Weighted Anderson clusters for the spin-1 Heisenberg diamond chain

Each cell n ∈ ℤ has spins aₙ, bₙ and cₙ of length 1 (ħ = 1), and

H = Σₙ [aₙ·bₙ + aₙ·cₙ + bₙ·aₙ₊₁ + cₙ·aₙ₊₁ + 2 bₙ·cₙ].

Bound the ground-state energy per cell, e, by sharing each coupling among its copies in a finite cluster, equally and then optimally.

Gaps come from the printed, rounded bounds.

If the translates of K add up to H, then e is at least K's lowest level. All bounds are verified and rounded outwards. On the consecutive sites a₁, b₁, c₁, a₂, b₂ (written a₁…b₂), equal shares give

K = (1/2) (a₁·b₁ + a₂·b₂) + a₁·c₁ + b₁·a₂ + c₁·a₂ + 2 b₁·c₁.

The lowest sectors of K begin at −5.5313 for total spin 0 (6 multiplets), −5.497 for 1 (15), −4.871 for 2 (15) and −3.713 for 3 (10). The lowest is a root of 2λ³ + 18λ² + 40λ + 9. So e ≥ −5.532.

The lowest multiplet has ⟨a₁·b₁⟩ = −0.12 and ⟨a₂·b₂⟩ = −1.45. To first order, moving part of a positive coupling to a copy with a higher mean raises the level. Optimizing and rounding gives

K = a₁·b₁ + a₁·c₁ + b₁·a₂ + c₁·a₂ + 2 b₁·c₁.

The lowest sectors of K begin at −5 for total spin 0, −5 for 1, −5 for 2 and −4 for 3. So e ≥ −5. These shares leave b₂ out altogether.

Matrix-product states of bond dimension χ give e ≤ −4.473 (χ = 2), −4.631 (χ = 4), −4.795 (χ = 8), −4.800 (χ = 16) and −4.802 (χ = 32 to 48). For 8 of the 14 clusters tried, picked by their results, the table has the lower bound with equal shares, that level's total spin, and the bound with optimized shares. A gap is the distance to −4.802 as a fraction of |e| ≈ 4.802.

cluster | spins | states | equal shares | total spin | gap | optimized | gap | time
a₁…a₂ | 4 | 81 | −5 | 1 | 4.1% | −5 | 4.1% | 0.02 s
b₁…c₂ | 5 | 243 | −5 | degenerate | 4.1% | −5 | 4.1% | 0.02 s
a₁…c₂ | 6 | 729 | −5.5 | 0 | 15% | −5 | 4.1% | 0.03 s
a₁…a₃ | 7 | 2187 | −4.916 | 1 | 2.4% | −4.874 | 1.5% | 0.09 s
b₁…b₃ | 7 | 2187 | −5.842 | 0 | 22% | −4.980 | 3.7% | 0.2 s
c₁…c₃ | 7 | 2187 | −5.842 | 0 | 22% | −4.980 | 3.7% | 0.2 s
b₁…c₃ | 8 | 6561 | −5.00001 | 0 | 4.1% | −4.874 | 1.5% | 0.3 s
a₁…c₃ | 9 | 19683 | −5.129 | 1 | 6.8% | −4.873 | 1.5% | 2 s

So −4.873 ≤ e ≤ −4.802. The lower bound comes from the row a₁…c₃, whose shares are listed below. The cluster b₁…b₃, which cuts a₁·b₁, a₁·c₁ on the left and a₃·c₃, b₃·a₄, b₃·c₃ on the right, leaves an optimized gap of 0.178, which is 2.5 times the 0.072 of a₁…a₃, which cuts b₀·a₁, c₀·a₁ on the left and a₃·b₃, a₃·c₃ on the right. On a₁…a₃ optimizing gains 0.042. With the rest kept equal, reweighting aₙ·bₙ, aₙ·cₙ, bₙ·aₙ₊₁ and cₙ·aₙ₊₁ alone recovers over 99.9% of the unrounded gain; bₙ·cₙ alone, under 0.1%.

On a₁…c₃, the rounded shares below, listed from left to right, prove e ≥ −4.873. At the optimum, some state of the lowest level gives all copies of a term one mean. The means are uncertified.

term | copies' means at equal shares | new shares | common mean at the optimum | trial state
aₙ·bₙ | −0.70, −0.53, 0.00 | 0.17, 0.66, 0.17 | −0.718 | −0.701
aₙ·cₙ | −0.70, −0.53, 0.00 | 0.17, 0.66, 0.17 | −0.718 | −0.701
bₙ·aₙ₊₁ | −0.76, −0.88 | 0.5, 0.5 | −0.718 | −0.701
cₙ·aₙ₊₁ | −0.76, −0.88 | 0.5, 0.5 | −0.718 | −0.701
bₙ·cₙ | −1.00, −1.00, −2.00 | 0.7, 1.13, 0.17 | −1.000 | −1.000

Periodic rings have the uncertified energies per cell −5.0000 for 2 cells (below [−4.873, −4.802]) and −4.8725 for 3 (inside).

With coupling J on bₙ·cₙ, the cluster a₁…b₂ has these rounded best shares. The upper bounds use χ ≤ 16.

J | equal-share bound | shares of aₙ·bₙ | e ≥ | e ≤
0.5 | −5.083 | 0.4, 0.6 | −5.073 | −4.393
1 | −4.662 | 0.55, 0.45 | −4.649 | −3.893
3 | −7.187 | 1, 0 | −6 | −5.999999
4 | −9.114 | 1, 0 | −8 | −7.999999